A donor in a square quantum well in a strong magnetic field

A unit charge sits at the origin, and the electron is kept to −1 < z < 3 by hard walls, with no image forces. In effective atomic units the nonrelativistic electron has H = ½(p + A)² − 25 − 1/r, with A = 25(−y, x, 0), so B = 50, and the lowest Landau level is at 0. In the 3D continuum, enclose E, the second level with L_z = −2.

Bounds, including those on constants and percentages, are rounded outwards (lower ones down, upper ones up), as are the least and greatest depths. Gaps and percentages come from the printed numbers.

Binding is measured from the empty well's second level, (1/8)π² ≈ 1.233701.

The Landau level n costs 50n. Let Vₙ(z) be the attraction's element between levels 0 and n. A unit charge at the origin has V₀ = 5·[(3 − 4ζ² + 4ζ⁴)g + 6ζ − 4ζ³]/8, with ζ = 5·|z| and g = √π exp(ζ²) erfc ζ. That peaks at (3/8)√(25π) ≤ 3.33, where (Vₙ/V₀)² = 1/12, 3/128 and 5/512 for n = 1, 2, 3, and falls as 1/|z| − 0.06/|z|³. On n ≥ 1, a computed matrix norm gives 1/r ≤ 0.53n√B, so the attraction and E use at most 0.53/√50 + 1.2338/50 ≤ 0.1 of those levels' cost. Completing the square on them puts E between the second levels of the 1D wells V₀ and
  W = V₀ + Y/0.9,  Y = Σ Vₙχₙ over all n ≥ 1.
Freezing z gives χₙ = Vₙ/(50n), and Schur's test allows the smoothed χₙ = (50n + ½p_z²)⁻¹Vₙ, taken on the whole line. The table's Y is summed from unrounded Vₙ.
z | axial attraction | V₀ | V₁ | V₂ | frozen Y | smoothed Y
0 | ∞ | 3.32 | 0.959 | 0.51 | 0.022 | 0.018
0.075 | 13.3 | 3.19 | 0.849 | 0.42 | 0.017 | 0.015
0.15 | 6.67 | 2.89 | 0.646 | 0.27 | 0.0093 | 0.0090
0.3 | 3.33 | 2.26 | 0.331 | 0.096 | 0.0023 | 0.0026
0.6 | 1.67 | 1.45 | 0.0962 | 0.014 | 1.9e-4 | 2.2e-4
1.5 | 0.667 | 0.650 | 0.00928 | 3.1e-4 | 1.7e-6 | 1.8e-6

The nodes of u″ = −q²u, q² = 2(depth + ε), count the levels below ε. Take ε = 0 with the frozen W's greatest depth in each step, and ε = 0.22 with V₀'s least. Start from u(−1) = 0, and carry q and u′/u unrounded.
z | greatest | q | final u′/u | least | q | final u′/u
−1 to −0.6 | 1.46 | 1.71 | 2.10 | 0.946 | 1.53 | 2.18
−0.6 to −0.39 | 1.97 | 1.98 | 0.830 | 1.45 | 1.83 | 0.974
−0.39 to −0.27 | 2.39 | 2.19 | 0.221 | 1.95 | 2.08 | 0.395
−0.27 to −0.16 | 2.86 | 2.39 | −0.413 | 2.37 | 2.28 | −0.179
−0.16 to 0 | 3.35 | 2.59 | −1.67 | 2.84 | 2.47 | −1.25
0 to 0.1 | 3.35 | 2.59 | −2.84 | 3.09 | 2.57 | −2.21
0.1 to 0.6 | 3.12 | 2.50 | 4.29 (after a node) | 1.45 | 1.83 | 8.06 (after a node)
0.6 to 0.8 | 1.46 | 1.71 | 1.95 | 1.15 | 1.66 | 2.80
0.8 to 1 | 1.16 | 1.52 | 1.05 | 0.944 | 1.53 | 1.47
1 to 1.2 | 0.947 | 1.38 | 0.541 | 0.8 | 1.43 | 0.807
1.2 to 1.4 | 0.804 | 1.27 | 0.192 | 0.691 | 1.35 | 0.372
1.4 to 1.6 | 0.694 | 1.18 | −0.0878 | 0.61 | 1.29 | 0.0301
1.6 to 1.9 | 0.613 | 1.11 | −0.483 | 0.517 | 1.21 | −0.429
1.9 to 2.2 | 0.52 | 1.02 | −0.947 | 0.448 | 1.16 | −0.977
2.2 to 3 | 0.451 | 0.950 | −34.9 | 0.331 | 1.05 | 56.2 (after a node)
With 1 and 2 nodes, 0 ≤ E ≤ 0.22.

With fine steps, and χ₁ to χ_N smoothed and used in the trial f(z)(|0⟩ + Σχₙ|n⟩):
N | lower | upper | gap/binding | seconds
0 | 0.1022 | 0.1036 | 0.12% | 0.2
1 | 0.10234 | 0.10270 | 0.032% | 0.1
3 | 0.10235 | 0.10259 | 0.021% | 0.2
10 | 0.10235 | 0.10257 | 0.019% | 0.2
40 | 0.10235 | 0.10257 | 0.019% | 0.2
Relative gaps use the electron's binding energy at the best upper bound, 1.131131. The adiabatic approximation, which keeps V₀ alone, has its level between 0.10353 and 0.10359. So the fine steps account for a gap of at most 0.0054%, and that approximation misses between 0.084% and 0.11% of the binding.

The adiabatic state has ⟨V₀⟩ ≈ 0.944, ⟨z⟩ ≈ 1.3 and √⟨z²⟩ ≈ 1.56 (uncertified), and rms distance from the axis √(6/50) ≈ 0.346.

Varying B:
B | lower | upper
50 | 0.10235 | 0.10257
150 | −0.034582 | −0.034483
350 | −0.107662 | −0.107578
750 | −0.155637 | −0.155556
1500 | −0.188680 | −0.188598